Bounds on the magnetization curve of the mixed-spin (1, 1/2) Heisenberg antiferromagnet on a modulated hyperoctagon lattice, J = (1, 1/2, 1, 1/4)

Spins 1 (A and C sites) and 1/2 (B and D sites) sit on an infinite hyperoctagon lattice with a periodic pattern of couplings. Its 3D cell has eight sites (A1 to A3, B1 to B3, C, D), and C(1,−1,0) is C shifted by (1,−1,0) cells. Each cell's twelve bonds form four classes of equivalent bonds:
class 1, J₁ = 1: A1–B1, A2–B2, A3–B3 (making dimers)
class 2, J₂ = 1/2: A1–C, A2–C(1,−1,0), A3–C(0,−1,1) (making three-arm stars)
class 3, J₃ = 1: A1–B2(−1,0,0), A2–B3(0,0,−1), A3–B1(0,−1,0) (making dimers)
class 4, J₄ = 1/4: B1–D, B2–D, B3–D (making three-arm stars)
At these couplings classes 1 and 3 are also equivalent to each other, but only symmetries that keep each class are used.
H = Σ J Sᵢ·Sⱼ − h Σ Sᶻᵢ counts each bond once, with ħ = 1. Bound the ground-state energy per site e at every h ≥ 0, and the field h* at which all spins become polarized.

Decimal bounds and ranges are rounded outwards (lower ends down, upper ends up). Gaps and the trial energy's size come from the rounded bounds.

Let c₁, c₂, c₃, c₄ be the mean of ⟨S·S⟩ over each class, and m that of ⟨Sᶻ⟩, which by site letter is m = (3/8)m(A) + (3/8)m(B) + (1/8)m(C) + (1/8)m(D). Then e = (3/8)c₁ + (3/16)c₂ + (3/8)c₃ + (3/32)c₄ − hm. A piece with total spin T has Tᶻ ≤ T, so any rising line under its levels, plotted against T, is an operator inequality in Tᶻ. Averaged over the piece's symmetry copies, it holds for these means in any state. S₁, S₂, … are a piece's spins as listed, and a sum of spins shares its letter with its quantum number.

The bond B1–A1 has levels −1, 1/2 at T = 1/2, 3/2, so c₁ ≥ max[−1, (3/2)m(A) + (3/2)m(B) − 7/4].
The bond A1–C has levels −2, −1, 1 at T = 0, 1, 2, so c₂ ≥ max[−2, m(A) + m(C) − 2, 2m(A) + 2m(C) − 3].
The bond B2(−1,0,0)–A1 likewise gives c₃ ≥ max[−1, (3/2)m(A) + (3/2)m(B) − 7/4].
The bond B1–D has levels −3/4, 1/4 at T = 0, 1, so c₄ ≥ max[−3/4, m(B) + m(D) − 3/4].
(a) On the two-arm star {A1, B1, C}, K = S₂+S₃ and T = S₁+K give S₁·K = (1/2)T(T+1) − (1/2)K(K+1) − 1. Its lowest level for each T is −5/2, −1, 3/2 at T = 1/2, 3/2, 5/2, and Tᶻ averages to m(A) + m(B) + m(C). So
  c₁ + c₂ ≥ max[−5/2, (3/2)m(A) + (3/2)m(B) + (3/2)m(C) − 13/4, (5/2)m(A) + (5/2)m(B) + (5/2)m(C) − 19/4].
(b) On the two-arm star {B1, A1, A3(0,1,0)}, K = S₂+S₃ and T = S₁+K give S₁·K = (1/2)T(T+1) − (1/2)K(K+1) − 3/8. Its lowest level for each T is −1, −3/2, 1 at T = 1/2, 3/2, 5/2, and Tᶻ averages to 2m(A) + m(B). So
  c₁ + c₃ ≥ max[−3/2, 5m(A) + (5/2)m(B) − 21/4].
(c) On the three-arm star {C, A1, A2(−1,1,0), A3(0,1,−1)}, K = S₂+S₃+S₄ and T = S₁+K give S₁·K = (1/2)T(T+1) − (1/2)K(K+1) − 1. Its lowest level for each T is −2, −3, −4, −1, 3 at T = 0, 1, 2, 3, 4, and Tᶻ averages to 3m(A) + m(C). So
  3c₂ ≥ max[−4, 9m(A) + 3m(C) − 10, 12m(A) + 4m(C) − 13].

Minimizing e under these, with c₁ ≤ 1/2, c₂ ≤ 1, c₃ ≤ 1/2, c₄ ≤ 1/4, |m(A)| ≤ 1, |m(B)| ≤ 1/2, |m(C)| ≤ 1 and |m(D)| ≤ 1/2, gives a broken line:
h | optimal c₁, c₂, c₃, c₄ | optimal m(A), m(B), m(C), m(D) | e ≥
0 to 3/4 | −3/4, −4/3, −3/4, −3/4 | 2/3, 0, 0, 0 | −113/128 − (1/4)h
3/4 to 15/8 | −3/4, −4/3, −3/4, −5/36 | 5/9, 1/9, 1/9, 1/2 | −317/384 − (47/144)h
15/8 to 39/16 | −3/4, −1, −3/4, −1/4 | 2/3, 0, 1/3, 1/2 | −99/128 − (17/48)h
39/16 to 57/16 | −3/4, −1/4, −3/4, −1/8 | 13/24, 1/8, 5/6, 1/2 | −159/256 − (5/12)h
57/16 to 29/8 | −3/4, 1/6, −3/4, −1/6 | 7/12, 1/12, 1, 1/2 | −35/64 − (7/16)h
above 29/8 | 1/2, 1, 1/2, 1/4 | 1, 1/2, 1, 1/2 | 75/128 − (3/4)h
As e is concave in h, and its slope is at least −3/4, only the corners need proof, each by a positive combination of the inequalities. For example:
  h = 0: e = (3/32)c₄ + (3/8)(c₁ + c₃) + (3/16)c₂ ≥ −9/128 − 9/16 − 1/4 = −113/128
  h = 39/16: e = (27/128)(−m(D)) + (17/256)(2c₁ − 3m(A) − 3m(B)) + (3/64)(c₂ − 2m(A) − 2m(C)) + (35/256)(2c₃ − 3m(A) − 3m(B)) + (3/32)(c₄ − m(B) − m(D)) + (9/128)(2c₁ + 2c₂ − 3m(A) − 3m(B) − 3m(C)) + (13/128)(c₁ + c₃) ≥ −27/256 − 119/512 − 9/64 − 245/512 − 9/128 − 117/256 − 39/256 = −419/256
  h = 29/8: e = (1/128)(−m(C)) + (23/64)(−m(D)) + (15/128)(2c₁ − 3m(A) − 3m(B)) + (3/64)(c₂ − 2m(A) − 2m(C)) + (3/16)(2c₃ − 3m(A) − 3m(B)) + (3/32)(c₄ − m(B) − m(D)) + (9/128)(2c₁ + 2c₂ − 5m(A) − 5m(B) − 5m(C)) ≥ −1/128 − 23/128 − 105/256 − 9/64 − 21/32 − 9/128 − 171/256 = −273/128

Trial states give upper bounds. In the cone state the spins have azimuth 0° at A1, 0° at A2, 0° at A3, 180° at B1, 180° at B2, 180° at B3, 180° at C, 0° at D in every cell, and one polar angle θ. So e ≤ −(75/128) sin²θ + (75/128) cos²θ − (3/4)h cos θ, which is least at cos θ = (8/25)h, up to 1.
State 1 has A1, A2, A3 and D down and the rest up: c₁ = −1/2, c₂ = −1, c₃ = −1/2, c₄ = −1/4 and m = −1/8, so e ≤ −75/128 + (1/8)h.
State 2 has B1, B2, B3 and C down and the rest up: c₁ = −1/2, c₂ = −1, c₃ = −1/2, c₄ = −1/4 and m = 1/8, so e ≤ −75/128 − (1/8)h.
State 3 has all spins up: c₁ = 1/2, c₂ = 1, c₃ = 1/2, c₄ = 1/4 and m = 3/4, so e ≤ 75/128 − (3/4)h.

The pieces are added one at a time below. Gaps are relative to 0.585, the size of the trial energy at h = 0. The last column is what the inequalities allow once e is at most the trial energy, before that is rounded.
h | e ≥ from bonds | with (a) | with (b) | with (c) | e ≤ | gap | m over its saturated value
0 | −1.196 | −1.102 | −1.008 | −0.883 | −0.585 (state 1) | 51% | ≤ 0.57
1 | −1.352 | −1.305 | −1.183 | −1.152 | −0.710 (state 2) | 76% | ≤ 0.73
2 | −1.665 | −1.560 | −1.482 | −1.482 | −1.065 (cone) | 71% | 0.12 to 0.88
3 | −2.040 | −1.899 | −1.872 | −1.872 | −1.665 (cone) | 35% | 0.35 to 1.00

Above h = 29/8 the lower bound equals the polarized state's energy, so h* ≤ 29/8. The cone is lower than that state up to h = 25/8. Small tilts εu, with u = −4, −4, −4, 6, 6, 6, 3, −1 on A1, A2, A3, B1, B2, B3, C, D, do better. As Σ(uᵢ − uⱼ)² is 300, 147, 300 and 147 by class, they change a cell's energy by ε²/2 times hΣSᵢuᵢ² − ΣJSᵢSⱼ(uᵢ − uⱼ)² = (223/2)h − 6123/16, which is negative for h < 6123/1784. So 3.432 ≤ h* ≤ 3.625.